The ground-state spin of Mn₁₂ as a cubane inside an eight-membered ring

All 12 sites are Mn²⁺ (s = 5/2). H = Σ J Sᵢ·Sⱼ over 26 bonds (model values, cm⁻¹):
J = 6 on 1–6, 1–12, 2–6, 2–8, 3–8, 3–10, 4–10, 4–12
J = 4 on 5–6, 5–12, 6–7, 7–8, 8–9, 9–10, 10–11, 11–12
J = 2 on 1–5, 2–7, 3–9, 4–11
J = 1 on 1–2, 1–3, 1–4, 2–3, 2–4, 3–4
Without diagonalizing, which total spin from 0 to 30 has the least energy E(S)? M is the total Sᶻ.

Bounds, including those in the coupled state's steps, are rounded outwards (lower ones down, upper ones up). Differences and the percentage come from the printed bounds.

Lieb–Mattis fails on the loop 1–2–3–1, with its 3 antiferromagnetic bonds. A best collinear state turns 6, 8, 10, 12 down and frustrates 10 bonds, for an energy −587.5 + 2×87.5 = −412.5 and |M| = 10.

S(A) sums the spins on the sites A, and a ⊗ b → c gives the sizes of two spins and of their sum. In a coupled state Sᵢ acts as gᵢS(A) (projection theorem), with g = 1 at first. Joining A to B adds the energy K times the product S(A)·S(B), where K = Σ J gᵢgⱼ over the bonds between them:
  Align S(1,2,5,7) to 10: g = 1/4, inner bonds 1×6.25 + 2×2×6.25 = 31.25.
  Align S(3,4,9,11) to 10: g = 1/4, inner bonds 1×6.25 + 2×2×6.25 = 31.25.
  Align S(8,12) to 5: g = 1/2.
  S(3,4,9,11) with S₁₀, 10 ⊗ 5/2 → 15/2: product (63.75 − 110 − 8.75)/2 = −27.5, K = 2×6×(1/4) + 2×4×(1/4) = 5, energy −137.5; g scales by (110 − 27.5)/63.75 = 22/17 and −5/17.
  S(1,2,5,7) with S₆, 10 ⊗ 5/2 → 15/2: product (63.75 − 110 − 8.75)/2 = −27.5, K = 2×6×(1/4) + 2×4×(1/4) = 5, energy −137.5; g scales by (110 − 27.5)/63.75 = 22/17 and −5/17.
  S(1,2,5,6,7) with S(3,4,9,10,11), 15/2 ⊗ 15/2 → 15: product (240 − 63.75 − 63.75)/2 = 56.25, K = 4×1×(11/34)×(11/34) = 121/289, energy < 23.552; g scales by 1/2 and 1/2.
  S(1…7,9,10,11) with S(8,12), 15 ⊗ 5 → 10: product (110 − 240 − 30)/2 = −80, K = 4×6×(11/68)×(1/2) + 4×4×(11/68)×(1/2) = 55/17, energy −4400/17.
So min E ≤ 2×31.25 − 2×137.5 + 23.552 − 4400/17 < −447.77, with S = 10. A matrix-product state certifies E(10) ≤ −460.69. Any sector with a lower bound above that is out.

Split H − 30.9M into solvable pieces and their symmetry images, whose minima add up to a lower bound. M′ is a piece's own M:
  S₁·S₃ − 3M′ is least at 5/2 ⊗ 5/2 → 2: −5.75 − 3×2 = −11.75; likewise S₂·S₄
  3.5 S₆·S(1,2) − 7.2M′ is least at 5/2 ⊗ 5 → 5/2: 3.5×(−15) − 7.2×(5/2) = −70.5; likewise S₈·S(2,3), S₁₀·S(3,4) and S₁₂·S(1,4)
  2.5 S₆·S(5,7) − 11.2M′ is least at 5/2 ⊗ 5 → 7/2: 2.5×(−11.5) − 11.2×(7/2) = −67.95; likewise S₈·S(7,9), S₁₀·S(9,11) and S₁₂·S(5,11)
  0.5 S(1,2,6)² − 2.5M′ is least at spin 3/2: 0.5×3.75 − 2.5×(3/2) = −1.875; likewise S(1,4,12)², S(2,3,8)² and S(3,4,10)²
  0.5 S(1,5,6)² − 3.5M′ is least at spin 5/2: 0.5×8.75 − 3.5×(5/2) = −4.375 [8 images]
  0.5 S(1,5)·S(6,12) − 1.5M′ is least at 5 ⊗ 5 → 2: 0.5×(−27) − 1.5×2 = −16.5; likewise S(2,7)·S(6,8), S(3,9)·S(8,10) and S(4,11)·S(10,12)
Bonds in several pieces get their full J: 2×1 = 2 on 1–5; 3.5 + 2×1 + 0.5 = 6 on 1–6; 2.5 + 1 + 0.5 = 4 on 5–6 (and bonds equivalent by symmetry). The pieces' fields total 2×7.2 + 2×3.5 + 3 + 2×2.5 + 1.5 = 30.9 on 1, 2, 3, 4; 2×11.2 + 2×3.5 + 1.5 = 30.9 on 5, 7, 9, 11; 11.2 + 7.2 + 2×3.5 + 2.5 + 2×1.5 = 30.9 on 6, 8, 10, 12. Subtract the squares' s(s+1) terms, 157.5. The sum is −2×11.75 − 4×70.5 − 4×67.95 − 4×1.875 − 8×4.375 − 4×16.5 − 157.5 = −843.3, so at M = S, E(S) ≥ −843.3 + 30.9S. That reaches −460.69 at S ≈ 12.38, and excludes S ≥ 13.

A moment bound minimizes ⟨H⟩ requiring only ⟨O†O⟩ ≥ 0 for spin polynomials O of a given degree (at degree 3, scalars and vectors on connected sites), and that S² acts as S(S+1) in the moments used. Optimality adds two facts about a sector's lowest state: ⟨[H, Sᵢ·Sⱼ×Sₖ]⟩ = 0, and ⟨[O, [H, O]]⟩ ≥ 0 for O = Σ c Sᵢ·Sⱼ. Certified bounds on E(S) (costs are for S = 10), with a dash where one wasn't run:
S | multiplets | degree 1 (13 moments, <0.1 s) ≥ | degree 2 (330, 0.4 s) ≥ | + optimality (330, 0.6 s) ≥ | + degree 3 (2624, 13 s) ≥ | trial ≤
0 | 1,949,156 | −445.96 | – | – | – | –
1 | 5,696,691 | −459.46 | −387.02 | – | – | –
2 | 9,010,561 | −470.45 | −394.19 | – | – | –
3 | 1.2×10⁷ | −481.77 | −402.03 | – | – | –
4 | 1.3×10⁷ | −493.42 | −410.44 | – | – | –
5 | 1.4×10⁷ | −505.36 | −419.28 | – | – | –
6 | 1.5×10⁷ | −517.51 | −428.45 | – | – | –
7 | 1.4×10⁷ | −529.82 | −437.74 | – | – | –
8 | 1.3×10⁷ | −542.13 | −446.67 | – | – | –
9 | 1.1×10⁷ | −554.04 | −454.63 | −454.46 | −453.00 | −452.48
10 | 9,383,451 | −564.95 | −461.22 | −461.13 | −460.71 | −460.69
11 | 7,582,366 | −574.54 | −434.40 | −434.01 | −432.80 | −432.60
12 | 5,891,666 | −558.01 | −404.40 | – | – | –
The spins not listed are already excluded.

Degree 1 removes S = 0 and 1; degree 2 removes S = 2 to 9, 11 and 12. E(10) is enclosed to 0.02 cm⁻¹ (0.0043% of 460.69). So the ground state has S = 10, as the collinear state suggests. The lowest level of another spin lies between −453 + 460.69 = 7.69 and −452.48 + 460.71 = 8.23 cm⁻¹ higher.

Uncertified mean ⟨Sᶻᵢ⟩ at M = S = 10 in the last relaxation (trial state in brackets): 2.28 (2.28) on {1,2,3,4}, 2.39 (2.39) on {5,7,9,11}, −2.16 (−2.17) on {6,8,10,12}. Over all sites they add up to M, apart from rounding.